Two coupled potential curves

(a) A particle on the line with two internal states has H = −d²/dx² + [[V₁, C], [C, V₂]] (ħ²/2m = 1), with V₁ = x² + x, V₂ = 4x² − 6x and C = x. Enclose its lowest energy E₀.
(b) As in (a), with V₂ = 4x² − 6x + 2.
(c) As in (a), with V₂ = 4x² − 6x + 4.

Bounds are rounded outwards (lower ones down, upper ones up). Gaps and percentages come from the rounded numbers as printed.

(a) Each channel obeys −d²/dx² ≥ W′ − W² with a W of its own. So with Uᵢ = Vᵢ + Wᵢ′ − Wᵢ², H ≥ E if U₁ > E and (U₁ − E)(U₂ − E) ≥ C² everywhere.

Take W₁ = W₂ = x/2, and E = −5/2. Then
  U₁ − E = 3x²/4 + x + 3 = (3/4)(x + 2/3)² + 8/3
  U₂ − E = 15x²/4 − 6x + 3
  (U₁ − E)(U₂ − E) − C² = 45x⁴/16 − 3x³/4 + 13x²/2 − 15x + 9 = (45/16)x²(x − 2/15)² + (25/4)(x − 6/5)² + x²/5
so E₀ ≥ −5/2 = −2.5.

Take W₁ = x/2 and W₂ = 11x/6 − 3/2, and E = −7/10. Then
  U₁ − E = 3x²/4 + x + 6/5 = (3/4)(x + 2/3)² + 13/15
  U₂ − E = 23x²/36 − x/2 + 17/60
  (U₁ − E)(U₂ − E) − C² = 23x⁴/48 + 19x³/72 − 25x²/48 − 19x/60 + 17/50 = (x + 1)²[(23/48)(x − 50/69)² + 4583/196236] + (9/79)(x − 34/45)²
so E₀ ≥ −7/10 = −0.7.

Upper bound. Put exp(−a(x − bᵢ)²/2) in channel i, with overlap exp(−a(b₁ − b₂)²/4). For a = 2, b₁ = 1 and b₂ = 3/4, the channels' energies are 1 + 1/4 + 2 = 13/4 and 1 + 1 − 9/4 = −1/4, and their coupling is 7e^(−1/32)/8. So E₀ ≤ 3/2 − √((7/4)² + 49e^(−1/16)/64) < −0.444.

So −0.700 ≤ E₀ ≤ −0.444, a gap of 13% of the height above the lower adiabatic curve's minimum (1.95). Numerically (uncertified) E₀ ≈ −0.4565. On the same scale the lower bounds −2.500 and −0.700 miss it by 105% and 12%, and the upper by 0.64%.

(b) Take W₁ = W₂ = x/2 − 1/4, and E = −1/3. Then
  U₁ − E = 3x²/4 + 5x/4 + 37/48 = (3/4)(x + 5/6)² + 1/4
  U₂ − E = 15x²/4 − 23x/4 + 133/48
  (U₁ − E)(U₂ − E) − C² = 45x⁴/16 + 3x³/8 − 103x²/32 − 31x/32 + 4921/2304 = (45/16)(x² + x/15 − 13/20)² + (17/40)(x − 29/34)² + 6251/9792
so E₀ ≥ −1/3 > −0.334.

Take W₁ = 2x/3 + 1/3 and W₂ = 4x/3 − 1, and E = 3/10. Then
  U₁ − E = 5x²/9 + 5x/9 + 23/90 = (5/9)(x + 1/2)² + 7/60
  U₂ − E = 20x²/9 − 10x/3 + 61/30
  (U₁ − E)(U₂ − E) − C² = 100x⁴/81 − 50x³/81 − 187x²/162 + 5x/18 + 1403/2700 = (100/81)(x² − x/4 − 1/2)² + (1/324)(x − 5)² + 271/2025
so E₀ ≥ 3/10 = 0.3.

For a = 1, b₁ = −1/2 and b₂ = −1, the channels' energies are 1/2 + 1/2 − 1/4 = 3/4 and 1/2 + 2 + 12 = 29/2, and their coupling is −3e^(−1/16)/4. So E₀ ≤ 61/8 − √((55/8)² + 9e^(−1/8)/16) < 0.714.

So 0.300 ≤ E₀ ≤ 0.714, a gap of 34% of the height above the lower adiabatic curve's minimum (1.22). Numerically (uncertified) E₀ ≈ 0.6565. On the same scale the lower bounds −0.334 and 0.300 miss it by 81% and 29%, and the upper by 4.7%.

(c) Take W₁ = W₂ = 3x/4 + 1/3, and E = 2/5. Then
  U₁ − E = 7x²/16 + x/2 + 43/180 = (7/16)(x + 4/7)² + 121/1260
  U₂ − E = 55x²/16 − 13x/2 + 763/180
  (U₁ − E)(U₂ − E) − C² = 385x⁴/256 − 9x³/8 − 2267x²/1440 + 17x/30 + 32809/32400 = (x + 2/3)²[(385/256)(x − 1202/1155)² + 321/6160] + (1/4)(x − 17/30)² + 667/3600
so E₀ ≥ 2/5 = 0.4.

Take W₁ = 9x/10 + 9/20 and W₂ = x − 3/4, and E = 7/12. Then
  U₁ − E = 19x²/100 + 19x/100 + 137/1200 = (19/100)(x + 1/2)² + 1/15
  U₂ − E = 3x² − 9x/2 + 185/48
  (U₁ − E)(U₂ − E) − C² = 57x⁴/100 − 57x³/200 − 749x²/960 + 1049x/4800 + 5069/11520 = (57/100)(x² − x/4 − 3/4)² + (1/20800)(x + 299/6)² + 2441x²/62400
so E₀ ≥ 7/12 > 0.583.

For a = 1, b₁ = −1/2 and b₂ = −1, the channels' energies are 1/2 + 1/2 − 1/4 = 3/4 and 1/2 + 2 + 14 = 33/2, and their coupling is −3e^(−1/16)/4. So E₀ ≤ 69/8 − √((63/8)² + 9e^(−1/8)/16) < 0.719.

So 0.583 ≤ E₀ ≤ 0.719, a gap of 14% of the height above the lower adiabatic curve's minimum (0.976). Numerically (uncertified) E₀ ≈ 0.6941. On the same scale the lower bounds 0.400 and 0.583 miss it by 30% and 11%, and the upper by 2.6%.